A quantum dot of eleven unit cubes in three layers

Layer 1:
· · ·
A · ·
B · ·

Layer 2:
· C D
E F G
H I J

Layer 3:
· K ·
· · ·
· · ·

Layers are stacked along z, with x to the right and y up the page. Bound the lowest eigenvalue λ of the continuum −∇² in the union of A to K, with ψ = 0 on its surface. Is the seven-point finite-difference eigenvalue a bound here?

Bounds are rounded outwards (lower ones down, upper ones up). Gaps come from the printed bounds.

Enlarging the dot lowers λ, so the enclosing 3×3×3 box gives λ ≥ π²(1/9 + 1/9 + 1/9) ≥ 3.289. The ball of the same volume 11, with a radius just under 1.3797, lies lower too (Faber–Krahn), so λ ≥ π²/1.3797² ≥ 5.184. Along a wall-to-wall chord of length ℓ, the kinetic energy is at least π²/ℓ² per unit probability. Summed over the axis-parallel chords through a point, 1/ℓ² is 1/9 + 1/4 + 1/4 = 11/18 in C, E and H; 1/9 + 1/9 + 1 = 11/9 in F, G, I and J; 1/9 + 1/4 + 1 = 49/36 in D; 1/4 + 1/4 + 1 = 3/2 in A and B; 1/4 + 1 + 1 = 9/4 in K. So λ ≥ 11π²/18 ≥ 6.031.

A plane section, which costs at least its own lowest level (certified separately), can replace two of the chords. Each cube then pays for its section and for the chord normal to it.

normal | sections and their lower bounds | a cheapest cube | λ ≥
x | ABEH 4.93; CFIK 9.35; DGJ 10.96 | E: 4.93 + π²/9 | 6.02
y | AEFG, BHIJ 9.35; CDK 9.58 | F: 9.35 + π²/9 | 10.44
z | CDEFGHIJ 2.72; AB 12.33; K 19.73 | C: 2.72 + π²/4 | 5.18

The inscribed 2×3×1 box CDFGIJ gives λ ≤ 49π²/36 ≤ 13.44. A better trial state mixes the normalized ground states of three boxes, each extended by zero: u₁ on CDFGIJ (2×3×1, level 13.44), u₂ on EFGHIJ (3×2×1, level 13.44) and u₃ on ABEH (1×2×2, level 14.81). Where they overlap, (∫uᵢuⱼ, ∫∇uᵢ·∇uⱼ) is (0.656, 7.92) for u₁u₂; (0.214, 1.30) for u₂u₃. These are rounded to the safe side, and ψ = 3u₁ + 10u₂ + 6u₃ has ∫ψ² ≥ 210.04 and ∫|∇ψ|² ≤ 2629.32, so λ ≤ 12.52.

Hersch's method gives each shared face its own number p, and adds p∫ψ² over that face to the energy on one side and −p∫ψ² on the other, which changes nothing in total. Each cube then separates into intervals with these Robin coefficients at their ends (∞ at walls), and λ is at least the lowest cube's level. The table gives each interval's two coefficients and its ground state, with rounded constants and coordinates measured within the cube, and adds up the exact levels, each rounded down.

cube | x ends: ground state | y | z | level ≥
A | (∞, ∞): sin(πx) | (0.1, ∞): sin(1.63(1−y)) | (∞, −1.5): sinh(1.29z) | 9.86 + 2.66 − 1.66 = 10.86
B | (∞, ∞): sin(πx) | (∞, −0.1): sin(1.50y) | (∞, −1.4): sinh(1.14z) | 9.86 + 2.26 − 1.31 = 10.81
C | (∞, 1.3): sin(2.12x) | (−0.9, ∞): sin(0.542(1−y)) | (∞, 3): sin(2.46z) | 4.49 + 0.29 + 6.03 = 10.81
D | (−1.3, ∞): sinh(0.978(1−x)) | (−0.2, ∞): sin(1.43(1−y)) | (∞, ∞): sin(πz) | −0.96 + 2.05 + 9.86 = 10.95
E | (∞, 0.4): sin(1.79x) | (0.2, ∞): sin(1.69(1−y)) | (1.5, ∞): sin(2.17(1−z)) | 3.20 + 2.85 + 4.72 = 10.77
F | (−0.4, 0.9): sin(0.346(1−x) + 0.37) | (0.2, 0.9): cos(0.959y − 0.21) | (∞, ∞): sin(πz) | 0.11 + 0.91 + 9.86 = 10.88
G | (−0.9, ∞): sin(0.542(1−x)) | (0.5, 0.2): cos(0.802y − 0.56) | (∞, ∞): sin(πz) | 0.29 + 0.64 + 9.86 = 10.79
H | (∞, 1): sin(2.03x) | (∞, −0.2): sin(1.43y) | (1.4, ∞): sin(2.15(1−z)) | 4.11 + 2.05 + 4.61 = 10.77
I | (−1, 1.1): sinh(0.985(1−x) + 1.4) | (∞, −0.2): sin(1.43y) | (∞, ∞): sin(πz) | −0.97 + 2.05 + 9.86 = 10.94
J | (−1.1, ∞): sinh(0.553(1−x)) | (∞, −0.5): sin(1.17y) | (∞, ∞): sin(πz) | −0.31 + 1.35 + 9.86 = 10.90
K | (∞, ∞): sin(πx) | (∞, ∞): sin(πy) | (−3, ∞): sinh(2.98(1−z)) | 9.86 + 9.86 − 8.91 = 10.81

Hence λ ≥ 10.77, set by E and H, which beats the planes' 10.44. Subdividing tightens this. Each row below uses the optimal p on its grid for the lower bound, and Rayleigh–Ritz with piecewise triquadratic functions for the upper one. Graded parts grow as 1:3:5 from both ends.

parts per side | numbers p | functions | lower | upper | gap/upper | time
1 | 14 | 29 | 10.84 | 11.87 | 8.7% | 10 ms
2 equal | 188 | 435 | 11.11 | 11.71 | 5.1% | 40 ms
4 equal | 1808 | 4487 | 11.36 | 11.63 | 2.3% | 0.5 s
4 graded | 1808 | 4487 | 11.42 | 11.62 | 1.7% | 0.6 s
6 graded | 6444 | 16379 | 11.507 | 11.600 | 0.80% | 2.5 s

On a box, the seven-point Laplacian always underestimates λ. On this region it gives, in floating point:

spacing | inner points | eigenvalue | verdict
1/2 | 29 | 10.527 | too low
1/3 | 152 | 11.261 | too low
1/4 | 435 | 11.472 | too low
1/6 | 1745 | 11.587 | inside the enclosure
1/8 | 4487 | 11.613 | too high

It errs on both sides, so it is no bound of either kind.